Is there a gap in a qubit chain with the moves 010 ↔ 100 and 011 ↔ 101?

Each site of an infinite chain has the states |0⟩, |1⟩, and H = Σhᵢ, where hᵢ acts on 3 consecutive sites as P₁ + P₂, with orthogonal projectors on
P₁: |010⟩ − 3|100⟩
P₂: |011⟩ − 3|101⟩
Bound Δ, the infimum of the positive spectrum over all finite defects and domain walls between zero-energy states.

All bounds are rounded outwards (lower ones down, upper ones up). The percentage width comes from the printed bounds, as does the percentage after “at least”, which is rounded down.

The moves conserve the count N(1). Up to period 3, the repeating patterns on which no term acts are 0 and 1.

Upper bounds. H maps a finite defect in such patterns only to other shapes and positions of it, and any positive level among these is at least Δ (z is the Bloch phase per step, tried at ±1). A search of hundreds of defects for low levels gave this example:
- …000 1 000… only hops, in steps of 1. On it 10H = 10 − 3z − 3z⁻¹. At z = 1 this is 2/5.

On 4 sites, h₁+h₂ splits the strings on which it acts into connected classes:
0010 0100 1000 (and 3 more with this spectrum): [[1,−3,0], [−3,10,−3], [0,−3,9]]/10, eigenvalues 0, 7/10, 13/10

On 5 sites, h₁+h₂+h₃ has these classes:
00010 00100 01000 10000 (and 3 more with this spectrum): [[1,−3,0,0], [−3,10,−3,0], [0,−3,10,−3], [0,0,−3,9]]/10, characteristic polynomial x(x − 1)(50x² − 100x + 41), eigenvalues 0, (10 − 3√2)/10, 1, (10 + 3√2)/10
00110 01010 01100 10010 10100 11000 (and 1 more with this spectrum): [[1,−3,0,0,0,0], [−3,11,−3,−3,0,0], [0,−3,10,0,−3,0], [0,−3,0,10,−3,0], [0,0,−3,−3,19,−3], [0,0,0,0,−3,9]]/10, characteristic polynomial x(x − 1)(50x² − 100x + 41)(50x² − 150x + 91), eigenvalues 0, (10 − 3√2)/10, (15 − √43)/10, 1, (10 + 3√2)/10, …

A short certificate, checked exactly, is M = 0.6{h₁,h₂} + 0.4{h₂,h₃} + {h₁,h₃} + 0.17h₁ + 0.3h₂ + 0.14h₃ ≥ 0, with h² = h. The anticommutators have total weight 1 at each distance up to 2, as in H², and farther terms commute and have products ≥ 0. So the translates of M add up to at most H² − 0.39H, and Δ ≥ 0.39.

Lower bounds. Let εₘ be the least nonzero level of m consecutive terms with open ends. Terms more than 2 apart commute, so their products are ≥ 0, and ‖h‖ ≤ 1. Squaring the block and adding its translates, as Knabe did, then gives Δ ≥ (mεₘ − 2²)/(m − 2), which no length below makes positive. More flexibly, a semidefinite program makes Σᵢⱼhᵢhⱼ/(m − |i − j|) − γΣhᵢ/m + Y⊗1 − 1⊗Y ≥ 0 on the block, where Y acts on the excited states of m − 1 terms, within each class of strings that they connect. Over all translates Y cancels and only distant products are missing, so H² ≥ γH and Δ ≥ γ.
m | largest matrix | εₘ ≥ | in the class of | unknowns in Y | γ | seconds
3 | 6 | 0.5757 | 00010 | 12 | 0.399999 | 0.05
4 | 10 | 0.5145 | 000010 | – | not run | <0.01
5 | 20 | 0.4803 | 0000010 | – | not run | 0.01
6 | 35 | 0.4594 | 00000010 | – | not run | 0.02
7 | 70 | 0.4456 | 000000010 | – | not run | 0.04
8 | 126 | 0.4361 | 0000000010 | – | not run | 0.1
9 | 252 | 0.4293 | 00000000010 | – | not run | 0.3

What mattered at m = 3. Each version of that inequality is limited by a worst block state (uncertified), whose products at distance 0, 1, … add up to about the best γ, in units of its energy. With Y = 0 it has 25, 50, 25% of its energy on successive terms (averaged over degenerate states), whereas Y forces equal shares.
version | % of its energy in the leading parts of h | products by distance | γ
Y = 0 | P₂: 53, P₁: 47 | 1.000, −0.636, ≈0 | 0.363
full | P₂: 50, P₁: 50 | 1.000, −0.600, ≈0 | 0.399999

So 0.399999 ≤ Δ ≤ 2/5, a width of under 0.001% of the upper bound. The level ε₉ exceeds Δ by at least 7.3%.